Two qubits, and two modes with anisotropic and transverse coupling

With Pauli matrices X, Y, Z and untruncated oscillators a and b, in units of a's quantum,
H = Z₁ + Z₂ + a†a + b†b + [(0.3X₂ − 0.15iY₂)a† + h.c.] + 0.6(X₁ − X₂)(b + b†).
Bound the ground energy E from below, by sums of squares and by constraints on the ground state's moments.

Bounds are rounded outwards (lower ones down, upper ones up). Gaps and percentages come from the printed numbers, unless stated otherwise.

H is real and commutes with Z₁Z₂(−1)^(a†a + b†b). A Ritz state with up to 12 quanta gives E ≤ −2.39048767, which is S ≈ 0.390 below the uncoupled level at −2.000. Dropping the squares A†A with A = 0.3X₂ − 0.15iY₂ + a and A†A with A = 0.6(X₁ − X₂) + b leaves −0.8325 + Z₁ + 0.91Z₂ + 0.72X₁X₂, so E ≥ −2.8738, a gap of 1.2 S.

Any other squares A†A may be dropped too, if what remains acts on the qubits alone. Letting A combine a, a†, b, b† and qubit operators of the same symmetry gives −2.4420, closing 89% of that gap. Further terms in A, the best pair first, with the runners-up in brackets:
X₁X₂b and X₁X₂b†: −2.3979, 98% closed (in their place, the pair with Z₂b would reach about −2.4097 and that with Z₁Z₂b −2.4109).
X₁X₂a and X₁X₂a†: −2.3952, 99% closed (in their place, the pair with iX₁Y₂a would reach about −2.3959 and that with Z₁Z₂b −2.3960).
Y₁Y₂b and Y₁Y₂b†: −2.3924, 99.6% closed (in their place, the pair with Z₁Z₂b would reach about −2.3924 and that with Z₂b −2.3939).

Pruned and rounded, such a certificate is H = R + Σ Qᵢⱼvᵢ†vⱼ, with Q positive semidefinite and given by its lower triangle:
v = (X₁, iY₁, X₂, iY₂, Z₁X₂, a, b, b†, X₁X₂b),
Q = [0.288; −0.201, 0.232; −0.286, 0.212, 0.898; 0.133, −0.145, −0.426, 0.261; −0.062, 0.091, 0.21, −0.085, 0.118; 0, 0, 0.3, −0.15, 0, 1; 0.264, −0.061, −0.314, 0.155, 0.07, 0, 0.579; 0.113, −0.165, −0.24, 0.155, −0.102, 0, 0, 0.153; −0.046, −0.032, 0.223, 0, 0.104, 0, 0, 0, 0.268].
Expanding reproduces H's terms with oscillators, here up to adjoints:
X₂a: 0.3
iY₂a: 0.15
X₁b: 0.264 + 0.113 + 0.223 = 0.6
X₂b: −0.046 − 0.314 − 0.24 = −0.6
a†a: 1
b†b: 0.579 + 0.153 + 0.268 = 1
iY₁b: 0.061 − 0.165 + 0.104 = 0
iY₂b: −0.155 + 0.155 = 0
Z₁X₂b: 0.032 + 0.07 − 0.102 = 0
What remains is R = −1.95 + 0.178Z₁ + 0.148Z₂ + 0.39X₁X₂ + 0.29Y₁Y₂ − 0.17Z₁Z₂, whose lowest eigenvalue gives E ≥ −2.461. This short version closes 85% of the first gap.

Allowing every A that is linear in the oscillators is the same as minimizing ⟨H⟩ over moments of degree 2 with all ⟨A†A⟩ ≥ 0, and gives −2.39091. An eigenstate also has ⟨[H, O]⟩ = 0, which that optimum violates. Of the most violated cases, these four gain most, with shares from unrounded bounds:
[H, X₁Z₂b] = −0.6Z₂ + 0.6iX₁Y₂ − X₁Z₂b + 2iY₁Z₂b − 0.3(X₁X₂ab − X₁X₂a†b) − 0.6i(X₁Y₂ab + X₁Y₂a†b) + 1.2i(X₁Y₂b² + X₁Y₂b†b) has the mean 0.0037. Imposed alone, it closes 1.2% of what is left.
[H, X₂b] = 0.6 − 0.6X₁X₂ − X₂b + 2iY₂b + 0.3(Z₂ab − Z₂a†b) has the mean −0.0028. Imposed alone, it closes 1.1% of what is left.
[H, Z₁X₂b] = 0.6Z₁ − 0.6iY₁X₂ − Z₁X₂b + 2iZ₁Y₂b + 0.3(Z₁Z₂ab − Z₁Z₂a†b) − 1.2i(Y₁X₂b² + Y₁X₂b†b) has the mean 0.0033. Imposed alone, it closes 1.0% of what is left.
[H, X₁b] = −0.6 + 0.6X₁X₂ − X₁b + 2iY₁b has the mean 0.0025. Imposed alone, it closes under 1% of what is left.
A ground state has ⟨O†[H, O]⟩ ≥ 0 as well, since O cannot lower its energy. The cases that limit the fourth moments are
O = a²: ⟨0.6X₂a†²a − 0.3iY₂a†²a + 2a†²a²⟩ ≤ 0.
O = ab: ⟨0.6(X₁a†b†a − X₂a†b†a) + 0.3X₂a†b†b − 0.15iY₂a†b†b + 2a†b†ab⟩ ≤ 0.
O = b²: ⟨1.2(X₁b†²b − X₂b†²b) + 2b†²b²⟩ ≤ 0.

In the table O runs over the products whose commutator fits the degree, and ⟨Oᵢ†[H, Oⱼ]⟩ is a positive matrix.
constraints | moments | lower bound | gap/S | time
degree 2: squares | 65 | −2.39091 | 0.0011 | 20 ms
and [H, O] | 65 | −2.39061 | 3.1e-4 | 20 ms
and O†[H, O] | 65 | −2.39060 | 2.9e-4 | 50 ms
degree 4: squares alone | 291 | −2.39091 | 0.0011 | 0.2 s
and O†[H, O] for O = a², ab, b² | 291 | −2.390521 | 8.5e-5 | 0.2 s
and [H, O] | 291 | −2.3904910 | 8.5e-6 | 0.3 s
and O†[H, O] | 291 | −2.39048768* | 2.6e-8 | 1 s
*Proved, but the solver was too inaccurate to tell whether these constraints give more.
Squares of degree 4 alone gain nothing, as their quartic terms cannot cancel. The solver's residuals are bounded with the ground state's ‖aᵏψ‖ ≤ 0.45ᵏ and ‖bᵏψ‖ ≤ 1.2ᵏ, which follow from taking those powers for O. Maximizing ⟨H⟩ under the last row's constraints gives E ≤ −2.3904876 with no trial state.

With ⟨H⟩ held below the Ritz bound, the sixth row encloses these moments of the equal mixture of ground states:
moment | first row's optimum (uncertified) | proved
⟨Z₁⟩ | −0.798 | [−0.7993, −0.7991]
⟨Z₂⟩ | −0.779 | [−0.7785, −0.7782]
⟨X₂a⟩ | −0.120 | [−0.1206, −0.1205]
⟨iY₂a⟩ | 0.035 | [0.0343, 0.0344]
⟨X₁b⟩ | −0.498 | [−0.4966, −0.4963]
⟨X₂b⟩ | 0.513 | [0.5127, 0.5130]
⟨a²⟩ | 0.041 | [0.0413, 0.0414]
⟨a†a⟩ | 0.024 | [0.0240, 0.0241]
⟨b†b⟩ | 0.437 | [0.4360, 0.4363]